A sum of squares for two coupled anharmonic coordinates

(a) A particle in two dimensions has H = −∇² + V with V = x⁴/2 + x²y² + y⁴/2 (ħ²/2m = 1). E₀ is its lowest energy. Enclose E₀ between a sum of squares and a Gaussian.
(b) As in (a), with V = 9x⁴ + x²y² + y⁴/2.

Bounds are rounded outwards (lower ones down, upper ones up). Gaps and percentages come from the rounded numbers as printed.

(a) For any real vector field W, H = ΣAᵢ†Aᵢ + U with Aᵢ = ∂ᵢ + Wᵢ and U = V + div W − |W|². So E₀ ≥ min U.

W = (x, y) has div W = 2 and |W|² = x² + y², so
  U = x⁴/2 + x²y² + y⁴/2 − x² − y² + 2
    = (1/2)(x² + y² − 1)² + 3/2
and E₀ ≥ 3/2 = 1.5.

Upper bound. Let ψ² be Gaussian with variances (α, β) and mean 0, so that its kinetic energy is 1/(4α) + 1/(4β). Here ⟨V⟩ = 3α²/2 + αβ + 3β²/2. With α = 2/5 and β = 2/5, E₀ ≤ (5/8 + 5/8) + (6/25 + 4/25 + 6/25) = 189/100 = 1.89.

So 1.50 ≤ E₀ ≤ 1.89, a gap of 21% of the zero-point energy. Numerically (uncertified) E₀ ≈ 1.861. On the same scale the lower bound misses it by 19%, and the upper by 1.6%.

(b) W = (x, y) has div W = 2 and |W|² = x² + y², so
  U = 9x⁴ + x²y² + y⁴/2 − x² − y² + 2
    = 9(x² + y²/18 − 1/18)² + (17/36)(y² − 1)² + 3/2
and E₀ ≥ 3/2 = 1.5.

W = (2x, y) has div W = 3 and |W|² = 4x² + y², so
  U = 9x⁴ + x²y² + y⁴/2 − 4x² − y² + 3
    = 9(x² + y²/18 − 2/9)² + (17/36)(y² − 14/17)² + 38/17
and E₀ ≥ 38/17 > 2.23.

Upper bound. Here ⟨V⟩ = 27α² + αβ + 3β²/2. With α = 1/6 and β = 1/3, E₀ ≤ (3/2 + 3/4) + (3/4 + 1/18 + 1/6) = 29/9 < 3.23.

So 2.23 ≤ E₀ ≤ 3.23, a gap of 32% of the zero-point energy. Numerically (uncertified) E₀ ≈ 3.123. On the same scale the lower bounds 1.50 and 2.23 miss it by 52% and 29%, and the upper by 3.4%.